Three-spin clusters in a Heisenberg magnet on a wheel with six spokes

Site i has spin sᵢ and spin vector Sᵢ (ħ = 1). Enclose the lowest eigenvalue E₀ of
  (a) H = 4S₁·S₂ + 4S₁·S₆ + S₁·S₇ + 4S₂·S₃ + S₂·S₇ + 4S₃·S₄ + S₃·S₇ + 4S₄·S₅ + S₄·S₇ + 4S₅·S₆ + S₅·S₇ + S₆·S₇, with all spins 1/2
  (b) H = 2S₁·S₂ + 2S₁·S₆ + S₁·S₇ + 2S₂·S₃ + S₂·S₇ + 2S₃·S₄ + S₃·S₇ + 2S₄·S₅ + S₄·S₇ + 2S₅·S₆ + S₅·S₇ + S₆·S₇, with all spins 1/2
  (c) H = S₁·S₂ + S₁·S₆ + 2S₁·S₇ + S₂·S₃ + 2S₂·S₇ + S₃·S₄ + 2S₃·S₇ + S₄·S₅ + 2S₄·S₇ + S₅·S₆ + 2S₅·S₇ + 2S₆·S₇, with all spins 1/2

Bounds are rounded outwards (lower ones down, upper ones up). Percentages come from the rounded numbers as printed.

(a) Giving each term its own lowest eigenvalue, E₀ ≥ −45/2. On the doublets of three spins ½, the swaps 2Sᵢ·Sⱼ + ½ act as reflections in mirrors 60° apart. So a cluster with couplings u, v, w has the levels −(u + v + w)/4 ± R/2, with R² = u² + v² + w² − uv − uw − vw, and a quartet at (u + v + w)/4. Split H into these parts:
  (7/2)S₁·S₂ + (7/2)S₁·S₆ has R² = 49/4 + 49/4 − 49/4 = 49/4, minimum −7/2
  (1/2)S₁·S₂ + (1/2)S₁·S₇ + (1/2)S₂·S₇ has R² = 1/4 + 1/4 + 1/4 − 1/4 − 1/4 − 1/4 = 0, minimum −3/8
  (1/2)S₁·S₆ + (1/2)S₁·S₇ + (1/2)S₆·S₇ has R² = 0, minimum −3/8
  (7/2)S₂·S₃ + (7/2)S₃·S₄ has R² = 49/4, minimum −7/2
  (1/2)S₂·S₃ + (1/2)S₂·S₇ + (1/2)S₃·S₇ has R² = 0, minimum −3/8
  (1/2)S₃·S₄ + (1/2)S₃·S₇ + (1/2)S₄·S₇ has R² = 0, minimum −3/8
  (7/2)S₄·S₅ + (7/2)S₅·S₆ has R² = 49/4, minimum −7/2
  (1/2)S₄·S₅ + (1/2)S₄·S₇ + (1/2)S₅·S₇ has R² = 0, minimum −3/8
  (1/2)S₅·S₆ + (1/2)S₅·S₇ + (1/2)S₆·S₇ has R² = 0, minimum −3/8
The shared terms add up: 7/2 + 1/2 = 4 for S₁·S₂, S₁·S₆, S₂·S₃, S₃·S₄, S₄·S₅, S₅·S₆; 1/2 + 1/2 = 1 for S₁·S₇, S₂·S₇, S₆·S₇, S₃·S₇, S₄·S₇, S₅·S₇. So E₀ ≥ −51/4 = −12.75.

For an upper bound, take a + b, where a = (1,2)(3,4)(5,6), b = (1,6)(2,3)(4,5) are products of singlets (↑↓ − ↓↑)/√2, with the free spin up. Between two of them, Sᵢ·Sⱼ is −3/4 or 3/4 times the overlap if their bonds link i to j in an odd or even number of steps, and otherwise 0. So
  ⟨a|H|a⟩ = (3/4)(−4 − 4 − 4) = −9
  ⟨a|b⟩ = 1/4, ⟨a|H|b⟩ = (3/16)(−4 − 4 − 4 − 4 − 4 − 4) = −9/2
  ⟨b|H|b⟩ = (3/4)(−4 − 4 − 4) = −9
and ⟨H⟩ = [−9 + 2·(−9/2) − 9]/[1 + 2·(1/4) + 1] = −54/5 = −10.8.

Hence −12.75 ≤ E₀ ≤ −10.8, a gap of 18% of the trial energy's depth below the spectrum's mean (at 0). Numerically (uncertified) E₀ ≈ −11.2111, so the lower bound has 79% of the slack.

(b) Term by term, E₀ ≥ −27/2. Split H into these parts:
  (3/2)S₁·S₂ + (3/2)S₁·S₆ has R² = 9/4 + 9/4 − 9/4 = 9/4, minimum −3/2
  (1/2)S₁·S₂ + (1/2)S₁·S₇ + (1/2)S₂·S₇ has R² = 0, minimum −3/8
  (1/2)S₁·S₆ + (1/2)S₁·S₇ + (1/2)S₆·S₇ has R² = 0, minimum −3/8
  (3/2)S₂·S₃ + (3/2)S₃·S₄ has R² = 9/4, minimum −3/2
  (1/2)S₂·S₃ + (1/2)S₂·S₇ + (1/2)S₃·S₇ has R² = 0, minimum −3/8
  (1/2)S₃·S₄ + (1/2)S₃·S₇ + (1/2)S₄·S₇ has R² = 0, minimum −3/8
  (3/2)S₄·S₅ + (3/2)S₅·S₆ has R² = 9/4, minimum −3/2
  (1/2)S₄·S₅ + (1/2)S₄·S₇ + (1/2)S₅·S₇ has R² = 0, minimum −3/8
  (1/2)S₅·S₆ + (1/2)S₅·S₇ + (1/2)S₆·S₇ has R² = 0, minimum −3/8
Here 3/2 + 1/2 = 2 for S₁·S₂, S₁·S₆, S₂·S₃, S₃·S₄, S₄·S₅, S₅·S₆; 1/2 + 1/2 = 1 for S₁·S₇, S₂·S₇, S₆·S₇, S₃·S₇, S₄·S₇, S₅·S₇. So E₀ ≥ −27/4 = −6.75.

For an upper bound, take a + b, where a = (1,2)(3,4)(5,6), b = (1,6)(2,3)(4,5). So
  ⟨a|H|a⟩ = (3/4)(−2 − 2 − 2) = −9/2
  ⟨a|b⟩ = 1/4, ⟨a|H|b⟩ = (3/16)(−2 − 2 − 2 − 2 − 2 − 2) = −9/4
  ⟨b|H|b⟩ = (3/4)(−2 − 2 − 2) = −9/2
and ⟨H⟩ = [−9/2 + 2·(−9/4) − 9/2]/[1 + 2·(1/4) + 1] = −27/5 = −5.4.

Hence −6.75 ≤ E₀ ≤ −5.4, a gap of 25% of the trial energy's depth below the spectrum's mean (at 0). Numerically E₀ ≈ −5.6056, so the lower bound has 85% of the slack.

(c) Term by term, E₀ ≥ −27/2. Split H into these parts:
  S₁·S₂ + S₁·S₇ + S₂·S₇ has R² = 1 + 1 + 1 − 1 − 1 − 1 = 0, minimum −3/4
  S₁·S₆ + S₁·S₇ + S₆·S₇ has R² = 0, minimum −3/4
  S₂·S₃ + S₂·S₇ + S₃·S₇ has R² = 0, minimum −3/4
  S₃·S₄ + S₃·S₇ + S₄·S₇ has R² = 0, minimum −3/4
  S₄·S₅ + S₄·S₇ + S₅·S₇ has R² = 0, minimum −3/4
  S₅·S₆ + S₅·S₇ + S₆·S₇ has R² = 0, minimum −3/4
Here 1 + 1 = 2 for S₁·S₇, S₂·S₇, S₆·S₇, S₃·S₇, S₄·S₇, S₅·S₇. So E₀ ≥ −9/2 = −4.5.

For an upper bound, take 5a − 2b + 2c + 2d, where a = (1,2)(3,7)(4,5), b = (1,2)(3,6)(4,7), c = (2,7)(3,6)(4,5), d = (1,6)(2,3)(4,7). So
  ⟨a|H|a⟩ = (3/4)(−1 − 2 − 1) = −3
  ⟨a|b⟩ = 1/4, ⟨a|H|b⟩ = (3/16)(−1 + 1 − 2 − 1 − 2 + 1 + 2 + 2) = 0
  ⟨a|c⟩ = −1/4, ⟨a|H|c⟩ = (−3/16)(−1 + 1 + 2 + 1 − 2 − 2 − 1 + 2) = 0
  ⟨a|d⟩ = −1/8, ⟨a|H|d⟩ = (−3/32)(−1 − 1 − 2 − 1 + 2 + 1 − 2 − 1 − 2 + 1 + 2 + 2) = 3/16
  ⟨b|H|b⟩ = (3/4)(−1 − 2) = −9/4
  ⟨b|c⟩ = −1/4, ⟨b|H|c⟩ = (−3/16)(−1 + 2 − 2 − 1 − 2 + 2) = 3/8
  ⟨b|d⟩ = −1/2, ⟨b|H|d⟩ = (−3/8)(−1 − 1 − 1 − 2) = 15/8
  ⟨c|H|c⟩ = (3/4)(−2 − 1) = −9/4
  ⟨c|d⟩ = 1/8, ⟨c|H|d⟩ = (3/32)(−1 − 1 + 2 − 1 − 2 − 1 + 2 − 1 − 2 − 1 + 2 − 2) = −9/16
  ⟨d|H|d⟩ = (3/4)(−1 − 1 − 2) = −3
and ⟨H⟩ = [25·(−3) + 20·(3/16) + 4·(−9/4) − 8·(3/8) − 8·(15/8) + 4·(−9/4) + 8·(−9/16) + 4·(−3)]/[25 − 20·(1/4) + 20·(−1/4) + 20·(−1/8) + 4 − 8·(−1/4) − 8·(−1/2) + 4 + 8·(1/8) + 4] = −55/14 ≤ −3.9285.

Hence −4.5 ≤ E₀ ≤ −3.9285, a gap of 15% of the trial energy's depth below the spectrum's mean (at 0). Numerically E₀ ≈ −4.1180, so the lower bound has 67% of the slack.